Bottom of the lowest band, from local energies, in a body-centred tetragonal lattice with space group I4/mmm

A particle in the infinite continuum has H = −∇² + V, where

V = 2 C₁ + 2 C₂
C₁ = cos x cos z + cos y cos z
C₂ = cos 2z

The coordinates are the phases bᵢ·r of the conventional cell's reciprocal basis, so ∇² = ∂x² + ∂y² + 1.5∂z², with energies in units of ħ²b₁²/2m. Reciprocal vectors G = (h, j, l) have integer entries with h + j + l even, and |G|² = h² + j² + 1.5l². Bound the least energy E₀, which is measured from V's mean.

Bounds are rounded outwards (lower ones down, upper ones up). Percentages come from the printed numbers.

Term by term V ≥ −(2×2 + 2×1) = −6, and subdividing the cell proves V ≥ v = −3.01. To improve on E₀ ≥ −3.01, write H = (∇ + ∇S)†·(∇ + ∇S) + ε, with S real and periodic. Here ε = V + ∇²S − |∇S|² is the local energy of exp(−S). The first term is nonnegative and annihilates exp(−S), so min ε ≤ E₀ ≤ max ε (Barta).

Build S from C₁ and C₂. Each symmetrized wave C below has −∇²C = tC, so its coefficient in ∇Cᵢ·∇Cⱼ is that in CᵢCⱼ times (tᵢ + tⱼ − t)/2.

wave | t | size at most
C₁ | 2.5 | 2
C₂ | 6 | 1
C₃ = cos x cos y | 2 | 1
C₄ = cos 2x + cos 2y | 4 | 2
C₅ = cos x cos y cos 2z | 8 | 1
C₆ = cos 2x cos 2z + cos 2y cos 2z | 10 | 2
C₇ = cos x cos 3z + cos y cos 3z | 14.5 | 2
C₈ = cos 4z | 24 | 1

C₁² = 1/2 + C₃ + (1/4) C₄ + (1/2) C₂ + C₅ + (1/4) C₆, so |∇C₁|² = 5/4 + (3/2) C₃ + (1/8) C₄ − (1/4) C₂ − (3/2) C₅ − (5/8) C₆
C₁C₂ = (1/2) C₁ + (1/2) C₇, so ∇C₁·∇C₂ = (3/2) C₁ − (3/2) C₇
C₂² = 1/2 + (1/2) C₈, so |∇C₂|² = 3 − 3 C₈

For S = s₁C₁ + s₂C₂, ε has mean −1.25 s₁² − 3 s₂², and its terms include C₁ times 2 − 2.5 s₁ − 3 s₁s₂ and C₂ times 2 − 6 s₂ + 0.25 s₁².

The coefficients 0.8 and 1/3 would make ∇²S cancel V. Tuned for a term-by-term estimate, S = 0.42 C₁ + 0.34 C₂ gives
ε = −0.5673 + 0.5216 C₁ + 0.0041 C₂ − 0.2646 C₃ − 0.02205 C₄ + 0.2646 C₅ + 0.11025 C₆ + 0.4284 C₇ + 0.3468 C₈.
The waves add up to at most 3.0447 in size, so E₀ ≥ −3.612, which is no better than v.

Tuned for the true minimum, S = 0.39 C₁ + 0.24 C₂ gives
ε = −0.362925 + 0.7442 C₁ + 0.598025 C₂ − 0.22815 C₃ − 0.0190125 C₄ + 0.22815 C₅ + 0.0950625 C₆ + 0.2808 C₇ + 0.1728 C₈.
At (0, 0, π), ε ≈ −1.490, and subdivision proves −1.501 ≤ ε ≤ 2.62 everywhere.

Since min ε is concave in S, it can be maximized numerically, and then proved by subdivision. The listed waves join S in order of their terms' sizes in the last ε above. The shortfall is measured from the upper end of −0.7664 ≤ E₀ ≤ −0.7663, which Ritz's method and a Schur complement give in 747 fully symmetric functions (the ground state is positive, so it has that symmetry).

waves in S | rounded coefficients of C₁, C₂ | E₀ ≥ | relative shortfall | time
C₁ and C₂ | 0.39, 0.24 | −1.494 | 95% | 46 ms
+ C₃, C₇ | 0.41, 0.24 | −1.057 | 38% | 0.2 s
+ C₄, C₅, C₆, C₈ | 0.48, 0.27 | −0.929 | 21% | 0.9 s
+ 8 more from the previous row's ε | 0.54, 0.31 | −0.814 | 6.2% | 0.7 s

Second-order perturbation theory gives −2²×(1/2)/2.5 − 2²×(1/2)/6 ≈ −1.133, which is provably too low, by about 48% of |E₀|.

Scale V by λ, and compare the first row's bound and relative shortfall with those of the Schur complement on the 5 functions of least t, which lowers λV among the rest to a floor proved afresh for each λ. Barta's bounds use the unrounded coefficients.

λ | E₀ at most | floor of λV | rounded coefficients in S | Barta | Schur
0.25 | −0.062872 | −0.751 | 0.16, 0.080 | −0.1877 (199%) | −0.062895 (0.037%)
1 | −0.7663 | −3.01 | 0.39, 0.24 | −1.494 (95%) | −0.779 (1.7%)
4 | −6.26 | −12.1 | 0.83, 0.62 | −8.41 (34%) | −10.09 (61%)
16 | −34.8 | −48.1 | 1.7, 1.5 | −40.0 (15%) | −58.2 (67%)

Barta's bound is the higher only at λ = 4 and 16.